Blume–Emery–Griffiths model on the Shastry–Sutherland lattice, with J₁, J₂, J₃, J₄, K₁ and D

The infinite Shastry–Sutherland lattice has sites (1,−2), (−2,−1), (2,1), (−1,2), repeated with periods (6,0) and (0,6), with metric R² = x² + y². Each site has a spin S = 0 or ±1, and H = Σ J SᵢSⱼ + Σ K Sᵢ²Sⱼ² + Σ D Sᵢ², counting each pair once, with couplings labelled by symmetry class.

class | R² | example | pairs per site
1 | 8 | (4,−1) to (2,1) | 1/2
2 | 10 | (2,1) to (−1,2) | 2
3 | 20 | (−2,−1) to (2,1) | 1
4 | 32 | (1,−2) to (5,2) | 1/2

Bound the ground-state energy per site, E₀, for (J₁, J₂, J₃, J₄, K₁, D) = (−12, −3, 12, −13, 6, 14), (10, 4, −1, 1, 2, 1), (4, −1, 1, 1, 2, 3), (−4, 3, 1, 4, 2, 2), (12, 4, −3, 1, 9, 5), (6, 3, 1, −1, 3, 2) and (−10, −4, 3, 3, 1, 8).

With spatial averages Q = ⟨S²⟩, C = ⟨SᵢSⱼ⟩ and X = ⟨Sᵢ²Sⱼ²⟩, the energy per site is E = (1/2)J₁C₁ + 2J₂C₂ + J₃C₃ + (1/2)J₄C₄ + (1/2)K₁X₁ + DQ. An inequality that holds in every state of a small cluster can be averaged over all the cluster's symmetry images. That makes it a linear constraint on these moments in any configuration, periodic or not. Below, a, b, c, … are the values on a cluster's sites, in order, and brackets give the classes of their pairs. Each step adds a constraint that the last optimum violates, and minimizes E again. The steps were picked from a wider search, with the final certificate known.

For (−12, −3, 12, −13, 6, 14), E = 14Q − 6C₁ − 6C₂ + 12C₃ − (13/2)C₄ + 3X₁. Term by term, E ≥ −61/2 at the moments (Q, C₁, C₂, C₃, C₄, X₁) = (0, 1, 1, −1, 1, 0).
On the pair a (1,−2), b (5,2) [in class 4], the integer N = a−b has ⟨N⟩ = 0 and ⟨N²⟩ = 2Q − 2C₄, so N(N−1) ≥ 0 gives L₁ = Q − C₄ ≥ 0. It was −1 at the last optimum; now linear programming gives E ≥ −24 at (0, 1, 1, −1, 0, 0).
On (4,−1), (2,1) [in class 1], (a−b)(a−b−1) ≥ 0 gives L₂ = Q − C₁ ≥ 0. It was −1; now E ≥ −18 at (0, 0, 1, −1, 0, 0).
On (2,1), (−1,2) [in class 2], (a−b)(a−b−1) ≥ 0 gives L₃ = Q − C₂ ≥ 0. It was −1; now E ≥ −33/2 at (1, 1, 1, −1, 1, 0).
On the sites of L₂, −ab + a²b² ≥ 0 in all 3² states, so L₄ = −C₁ + X₁ ≥ 0. It was −1; now E ≥ −27/2 at (1, 1, 1, −1, 1, 1).
On the right triangle a (1,−2), b (2,1), c (−1,2) [ab, bc in class 2; ac in 3], (2b−a−c)(2b−a−c−1) ≥ 0 gives L₅ = 3Q − 4C₂ + C₃ ≥ 0. It was −2; now E ≥ −21/2 at (0, 0, −1/4, −1, 0, 0).
On (−2,−1), (2,1) [in class 3], a² + b² + 2ab ≥ 0 in all 3² states, so L₆ = Q + C₃ ≥ 0. It was −1, but (1, 1, 1/2, −1, 1, 1) still reaches −21/2.
On the sites of L₅, a² + c² − ab + 2ac − bc ≥ 0 in all 3³ states, so L₇ = Q − C₂ + C₃ ≥ 0. It was −1/2; now E ≥ −15/2 at (1, 1, 0, −1, 1, 1).
The certificate is E + 15/2 = (13/2)L₁ + (3/2)L₂ + 3L₄ + 6L₇ + (3/2)(1 − C₁) + 6(1 + C₃), in which no term is negative. From above, a search of periodic cells suggests S = −1 where x + y ≡ 1 mod 4; otherwise S = +1 (8-site cell). Per cell SᵢSⱼ sums to 4 over 4, 0 over 16, −8 over 8 and 4 over 4 pairs, which matches the optimum, so E₀ = −15/2.
Relative to the ordering energy (a uniformly random configuration’s energy minus this one’s), 32/3 + 15/2 = 109/6, the gap went 127%, 91%, 58%, 50%, 33%, 17%, 17%, 0, and dropping one constraint reopens it to 17% (L₄) or 17% (L₇). Dropping just L₁ or L₂ costs nothing. For general couplings the multipliers are −J₄/2 on L₁, (4J₂ + J₄ + 2D)/2 on L₂, K₁/2 on L₄, −2J₂ on L₇, (−J₁ − 4J₂ − J₄ − K₁ − 2D)/2 on (1 − C₁) and 2J₂ + J₃ on (1 + C₃). Varying J₂ alone, the proof holds for −15/4 ≤ J₂ ≤ −9/4.

For (10, 4, −1, 1, 2, 1), E = Q + 5C₁ + 8C₂ − C₃ + (1/2)C₄ + X₁. With L₁ to L₇, E ≥ −29/2 at (0, −1, −1, 1, −1, 0).
On the sites of L₆, (a−b)(a−b−1) ≥ 0 gives L₈ = Q − C₃ ≥ 0. It was −1; now E ≥ −27/2 at (0, −1, −1, 0, −1, 0).
On the sites of L₂, ab + a²b² ≥ 0 in all 3² states, so L₉ = C₁ + X₁ ≥ 0. It was −1; now E ≥ −25/2 at (0, −1, −1, 0, −1, 1).
On the sites of L₁, a² + b² + 2ab ≥ 0 in all 3² states, so L₁₀ = Q + C₄ ≥ 0. It was −1, but (1, −1, −1, 1, −1, 1) still reaches −25/2.
On (2,1), (−1,2), (1,4) [bc in 1; ab, ac in 2], b² + c² + ab + ac + bc − b²c² ≥ 0 in all 3³ states, so L₁₁ = 2Q + C₁ + 2C₂ − X₁ ≥ 0. It was −2; now E ≥ −17/2 at (1, 0, −1, 1, −1, 0).
On the sites of L₂, −a² − b² + a²b² ≥ −1 in all 3² states, so L₁₂ = 1 − 2Q + X₁ ≥ 0. It was −1; now E ≥ −9/2 at (1, −1, 0, 1, −1, 1).
The certificate is E + 9/2 = L₈ + L₉ + 4L₁₁ + 4L₁₂ + (1/2)(1 + C₄). Take S = −1 where 3x + y ≡ 1, 11 mod 12; otherwise S = +1 (8-site cell). Per cell SᵢSⱼ sums to −4 over 4, 0 over 16, 8 over 8 and −4 over 4 pairs, which matches the optimum, so E₀ = −9/2.
Relative to the ordering energy, 10/9 + 9/2 = 101/18, the gap went 178%, 160%, 143%, 143%, 71%, 0, and dropping one constraint reopens it to 4.5% (L₈), 13% (L₉), 143% (L₁₁) or 71% (L₁₂). The simpler choice of S = −1 where y ≡ 1 mod 3; otherwise S = +1 (4-site cell) has moments (1, −1, 0, −1, −1, 1), so the certificate's nonzero term is L₈ = 2, and it lies 2 above the lower bound.

For (4, −1, 1, 1, 2, 3), E = 3Q + 2C₁ − 2C₂ + C₃ + (1/2)C₄ + X₁. With L₁ to L₁₂, E ≥ −1/2 at (3/5, −1, 2/5, −1/5, −3/5, 1).
On the sites of L₂, a² + b² − 2a²b² ≥ 0 in all 3² states, so L₁₃ = Q − X₁ ≥ 0. It was −2/5; now E ≥ −1/6 at (1, −1, 2/3, −1/3, −1, 1).
On (1,−2), (2,1), (5,2) [ab, bc in 2; ac in 4], (a−2b+c)(a−2b+c−1) ≥ 0 gives L₁₄ = 3Q − 4C₂ + C₄ ≥ 0. It was −2/3; now E ≥ 0 at (0, 0, 0, 0, 0, 0).
The certificate is E = L₇ + 2L₉ + (1/4)L₁₀ + L₁₃ + (1/4)L₁₄. Take S = 0 everywhere. Per cell SᵢSⱼ sums to 0 over 2, 0 over 8, 0 over 4 and 0 over 2 pairs, which matches the optimum, so E₀ = 0.
Relative to the ordering energy, 22/9, the gap went 20%, 6.8%, 0, and dropping one constraint reopens it to 20% (L₇), 68% (L₉), 6.8% (L₁₀), 14% (L₁₃) or 6.8% (L₁₄). For general couplings the multipliers are J₃ on L₇, J₁/2 on L₉, (2J₂ + J₃ + 2J₄)/4 on L₁₀, (J₁ − K₁)/2 on L₁₃, (−2J₂ − J₃)/4 on L₁₄ and (2J₂ + K₁ + 2D − J₁ − J₃ − J₄)/2 on Q. Varying J₃ alone, the proof holds for 0 ≤ J₃ ≤ 1.

For (−4, 3, 1, 4, 2, 2), E = 2Q − 2C₁ + 6C₂ + C₃ + 2C₄ + X₁. With L₁ to L₁₄, E ≥ −8 at (1, 1, −1, −1, −1, 1).
On the sites of L₁₄, ab + ac + bc ≥ −1 in all 3³ states, so L₁₅ = 1 + 2C₂ + C₄ ≥ 0. It was −2; now E ≥ −4 at (1, 1, −1, −1, 1, 1).
On the sites of L₅, b² + c² + ab + ac + 2bc ≥ 0 in all 3³ states, so L₁₆ = 2Q + 3C₂ + C₃ ≥ 0. It was −2; now E ≥ −8/3 at (1, 1, −1/3, −1, −1/3, 1).
On the sites of L₅, ab + ac + bc ≥ −1 in all 3³ states, so L₁₇ = 1 + 2C₂ + C₃ ≥ 0. It was −2/3; now E ≥ −12/5 at (3/5, 3/5, −1/5, −3/5, −3/5, 3/5).
On the sites of L₅, a² + c² + ab + 2ac + bc ≥ 0 in all 3³ states, so L₁₈ = Q + C₂ + C₃ ≥ 0. It was −1/5; now E ≥ −7/3 at (2/3, 2/3, −1/3, −1/3, −1/3, 2/3).
On the square a (1,−2), b (−2,−1), c (2,1), d (−1,2), add these lines, whose means follow the arrows:
  a² + b² + c² + d² → 4Q
  2(ab + ac + bd + cd) → 8C₂
  2(ad + bc) → 4C₃
Over 3⁴ states the least sum is 0, so L₁₉ = Q + 2C₂ + C₃ ≥ 0. It was −1/3; now E ≥ −2 at (1/3, 1/3, −1/3, 1/3, −1/3, 1/3).
The certificate is E + 2 = L₂ + L₄ + 2L₁₅ + L₁₉. Take S = −1 where x ≡ 1 mod 2; otherwise S = +1 (4-site cell). Per cell SᵢSⱼ sums to 2 over 2, −8 over 8, 4 over 4 and 2 over 2 pairs, and the moments are (1, 1, −1, 1, 1, 1), so E₀ = −2.
Relative to the ordering energy, 16/9 + 2 = 34/9, the gap went 159%, 53%, 18%, 11%, 8.8%, 0, and dropping one constraint reopens it to 13% (L₄), 106% (L₁₅) or 8.8% (L₁₉). Dropping just L₂ costs nothing.

For (12, 4, −3, 1, 9, 5), E = 5Q + 6C₁ + 8C₂ − 3C₃ + (1/2)C₄ + (9/2)X₁. With L₁ to L₁₉, E ≥ −3 at (1/2, 0, −1/2, 1/2, 0, 0).
On the sites of L₁₁, 2a² + 2ab + 2ac + bc + b²c² ≥ 0 in all 3³ states, so L₂₀ = 2Q + C₁ + 4C₂ + X₁ ≥ 0. It was −1; now E ≥ −2 at (2/3, −1/3, −1/3, 2/3, −1/3, 1/3).
On the rhombus a (1,−2), b (4,−1), c (2,1), d (5,2), add:
  2(b² + c²) + a² + d² → 6Q
  4bc → 4C₁
  3(ab + ac + bd + cd) → 12C₂
  2ad → 2C₄
Over 3⁴ states the least sum is 0, so L₂₁ = 3Q + 2C₁ + 6C₂ + C₄ ≥ 0. It was −1; now E ≥ −3/2 at (2/3, −1/3, −1/3, 2/3, 2/3, 1/3).
On a (1,−2), b (−1,2), c (5,2), d (1,4) [bd in 1; ab, cd in 3; ac in 4], a² + b² + c² + d² − 2ab − ac + bd − 2cd ≥ 0 in all 3⁴ states, so L₂₂ = 4Q + C₁ − 4C₃ − C₄ ≥ 0. It was −1; now E ≥ −1 at (1/2, 0, −1/4, 1/2, 0, 0).
The certificate is E + 1 = (21/8)L₉ + L₁₂ + (1/8)L₂₀ + (5/4)L₂₁ + (3/4)L₂₂ + (3/4)X₁. Take S = −1 at (−2,−1), (2,1); S = +1 at (1,−2), (−1,2); otherwise S = 0, with periods (6,6), (6,−6) (8-site cell). Per cell SᵢSⱼ sums to 0 over 4, −4 over 16, 4 over 8 and 0 over 4 pairs, which matches the optimum, so E₀ = −1.
Relative to the ordering energy, 16/3 + 1 = 19/3, the gap went 32%, 16%, 7.9%, 0, and dropping one constraint reopens it to 41% (L₉), 16% (L₁₂), 0.66% (L₂₀), 16% (L₂₁) or 7.9% (L₂₂). As C₂ = −1/4 − (1/4)L₉ + (1/4)L₁₂ + (1/4)L₂₀ − (1/4)X₁, any configuration within ε of E₀ has −1/4 − (1/3)ε ≤ C₂ ≤ −1/4 + 2ε.

For (6, 3, 1, −1, 3, 2), E = 2Q + 3C₁ + 6C₂ + C₃ − (1/2)C₄ + (3/2)X₁. With L₁ to L₂₂, E ≥ −3/2 at (2/3, −1/3, −1/3, 0, 2/3, 1/3).
On a (1,−2), b (4,−1), c (2,1), d (−1,2), e (5,2), f (1,4), add:
  a² + b² + c² + d² + e² + f² → 6Q
  2df + bc → 3C₁
  2(cd + cf) + ab + ac + be + ce → 8C₂
  ad + ef → 2C₃
  −ae → −C₄
Over 3⁶ states the least sum is 0, so L₂₃ = 6Q + 3C₁ + 8C₂ + 2C₃ − C₄ ≥ 0. It was −1/3; now E ≥ −4/3 at (2/3, −1/3, −1/3, 1/6, 2/3, 1/3).
The certificate is E + 4/3 = (2/3)L₉ + (2/3)L₁₁ + (4/3)L₁₂ + (1/6)L₂₀ + (1/2)L₂₃. Take S = −1 where y ≡ 1, 5 mod 9; S = +1 for 4, 8; otherwise S = 0 (12-site cell). Per cell SᵢSⱼ sums to −2 over 6, −8 over 24, 2 over 12 and 4 over 6 pairs, which matches the optimum, so E₀ = −4/3.
Relative to the ordering energy, 2 + 4/3 = 10/3, the gap went 5.0%, 0, and dropping one constraint reopens it to 19% (L₉), 10% (L₁₁), 20% (L₁₂) or 5.0% (L₂₃). Dropping just L₂₀ costs nothing. The simpler choice of S = −1 where x ≡ 2 mod 6; S = +1 for 5; otherwise S = 0 (4-site cell) has moments (1/2, 0, −1/4, 0, 0, 0), so the certificate's nonzero terms are L₁₁ = 1/2 and L₂₃ = 1, and it lies (2/3)·(1/2) + (1/2)·1 = 5/6 above the lower bound.

For (−10, −4, 3, 3, 1, 8), E = 8Q − 5C₁ − 8C₂ + 3C₃ + (3/2)C₄ + (1/2)X₁. With L₁ to L₂₃, E ≥ −7/2 at (1, 1, 1/2, −1/2, −1, 1).
On the square a (1,−2), b (−2,−1), c (2,1), d (−1,2) [ab, ac, bd, cd in 2; ad, bc in 3], N = b+c−a−d has ⟨N⟩ = 0 and ⟨N²⟩ = 4Q − 8C₂ + 4C₃, so N(N−1) ≥ 0 gives L₂₄ = Q − 2C₂ + C₃ ≥ 0. It was −1/2; now E ≥ −2 at (1, 1, 1/2, 0, −1, 1).
On a cluster of 8 sites, optimized weights (not listed), checked on all 3⁸ states, give L₂₅ = 1 + 8Q − C₁ − 14C₂ + 5C₃ + 3C₄ − X₁ ≥ 0. It was −3; now E ≥ −1/2 at (1/4, 1/4, 1/8, 0, −1/4, 1/4).
The certificate is E + 1/2 = (7/2)L₂ + L₄ + (1/2)L₂₄ + (1/2)L₂₅. Take S = −1 where x − y ≡ 1, 3, 5, 7, 9, 11 mod 24; otherwise S = +1 (16-site cell). Per cell SᵢSⱼ sums to 8 over 8, 16 over 32, 0 over 16 and 0 over 8 pairs, and the moments are (1, 1, 1/2, 0, 0, 1), so E₀ = −1/2.
Relative to the ordering energy, 50/9 + 1/2 = 109/18, the gap went 50%, 25%, 0, and dropping one constraint reopens it to 8.3% (L₄), 4.6% (L₂₄) or 25% (L₂₅). Dropping just L₂ costs nothing. The simpler choice of S = −1 where y ≡ 1, 2, 4, 17 mod 18; S = +1 for 8, 10, 11, 13; otherwise S = 0 (12-site cell) has moments (2/3, 2/3, 1/3, 1/6, −1/3, 2/3), so the certificate's nonzero terms are L₂₄ = 1/6 and L₂₅ = 1/6, and it lies (1/2)·(1/6) + (1/2)·(1/6) = 1/6 above the lower bound.

The searches whose results were kept took 0.7 s.